Exact dimer ground states of a spin-½ chain with two dimers per cell

Each cell n ∈ ℤ has spins aₙ, bₙ, cₙ and dₙ of length ½ (ħ = 1), in that order. With Tₙ = aₙ + bₙ and Uₙ = cₙ + dₙ,

H = D + λV, D = Σₙ [0.5 Tₙ² + Uₙ²], V = Σₙ [dₙ·Tₙ₊₁ + cₙ·Tₙ + 2 bₙ·Uₙ].

Singlets on these dimers have energy 0. Bracket the range −λ₋ ≤ λ ≤ λ₊ in which no state is lower.

Bounds are rounded outwards (lower ones down, upper ones up). Percentages come from the printed bounds.

If C is a spin, or a sum of spins, outside a dimer of total spin T, and has length at most ℓ, then −r T²/2 ≤ C·T ≤ ℓ T²/2, with r = 1 for ℓ = ½ and ℓ + 1 otherwise, the triplet being the worst case. H ≥ 0 as long as each dimer's term in D pays for its terms in λV.

For λ > 0, the terms of V, grouped by dimer, obey (dₙ₋₁ + cₙ)·Tₙ ≥ −2 Tₙ²/2 and 2 bₙ·Uₙ ≥ −2 Uₙ²/2, so λ₊ ≥ 1/2. H is also the sum of the translates of

0.5 T₂² + 0.125 U₁² + 0.875 U₂² + λ[d₁·T₂ + c₂·T₂ + 2 b₂·U₂],

which on c₁…d₂ first turns negative at |λ| = 0.7319 for total spin 0, 0.7196 for 1 and 1.0945 for 2 (and no sooner for any other), so λ₊ ≥ 0.719.

Any state with ⟨λV⟩ < 0 wins once |λ| > ⟨D⟩/|⟨V⟩|. Trial states that gained little or nothing are left out. As a product state that repeats every cell, couple b₁ with c₁ to a singlet, so that ⟨b₁·c₁⟩ = −3/4; likewise d₁ with a₂. Per cell this has ⟨D⟩ = 9/4 and ⟨V⟩ = −3, so λ₊ ≤ 3/4. Matrix-product states of bond dimension χ give λ₊ ≤ 2.2920/3.1268 ≤ 0.7331 (χ = 4) and 2.0767/2.8607 ≤ 0.726 (χ = 8). The shares printed above for c₁…d₂ are rounded, so its optimized bound below is higher. Sharing each term among its copies in a cluster, equally or optimally, gives these lower bounds on λ₊:

best cluster tried of each length | equal shares | optimized | short of 0.726 by | time
d₁…d₂ | 0.702 | 0.702 | 3.3% | 0.02 s
c₁…d₂ | 0.605 | 0.7196 | 0.88% | 0.03 s
d₁…b₃ | 0.614 | 0.7229 | 0.43% | 0.03 s
c₁…b₃ | 0.491 | 0.7232 | 0.39% | 0.04 s
b₁…b₃ | 0.643 | 0.7245 | 0.21% | 0.08 s
a₁…b₃ | 0.711 | 0.7250 | 0.14% | 0.1 s
d₁…b₄ | 0.651 | 0.7252 | 0.11% | 0.7 s
c₁…b₄ | 0.5839 | 0.7253 | 0.096% | 4 s

So 0.7253 ≤ λ₊ ≤ 0.726. The lower bound comes from the row c₁…b₄, and the upper from the state with χ = 8, by separate certificates that are not printed.

For λ < 0, the terms of −V, grouped by dimer, obey −(dₙ₋₁ + cₙ)·Tₙ ≥ −Tₙ²/2 and −2 bₙ·Uₙ ≥ −Uₙ²/2, so λ₋ ≥ 1. H is also the sum of the translates of

0.19 T₁² + 0.31 T₂² + U₁² + λ[d₁·T₂ + c₁·T₁ + 2 b₁·U₁],

which on a₁…b₂ first turns negative at |λ| = 1.5761 for total spin 0, 1.3721 for 1, 1.4228 for 2 and 1.5000 for 3, so λ₋ ≥ 1.372.

As a product state that repeats every cell, point a₁, b₁, c₁, d₁ up. Per cell this has ⟨D⟩ = 3 and ⟨V⟩ = 2, so λ₋ ≤ 3/2. The best state of a finite run, with singlets elsewhere, gives λ₋ ≤ 1.4805 on c₁…d₃ (total spin 1) and 1.4520 on a₁…d₃ (1). Matrix-product states give λ₋ ≤ 1.5543/1.0950 ≤ 1.4195 (χ = 8), 1.40630/0.99617 ≤ 1.4118 (χ = 16) and 1.40895/0.99929 ≤ 1.41 (χ = 32). The shares printed above for a₁…b₂ are rounded, so its optimized bound below is higher. Clusters give these lower bounds on λ₋:

best cluster tried of each length | equal shares | optimized | short of 1.41 by | time
d₁…d₂ | 1.327 | 1.327 | 5.9% | 0.02 s
a₁…b₂ | 1.311 | 1.375 | 2.5% | 0.03 s
d₁…b₃ | 1.104 | 1.380 | 2.1% | 0.04 s
d₁…c₃ | 1.299 | 1.383 | 1.9% | 0.04 s
d₁…d₃ | 1.327 | 1.3859 | 1.7% | 0.09 s
a₁…b₃ | 1.239 | 1.392 | 1.3% | 0.2 s
d₁…b₄ | 1.1989 | 1.393 | 1.2% | 0.8 s
a₁…d₃ | 1.225 | 1.395 | 1.1% | 4 s

So 1.395 ≤ λ₋ ≤ 1.41. The lower bound comes from the row a₁…d₃, and the upper from the state with χ = 32, by separate certificates that are not printed.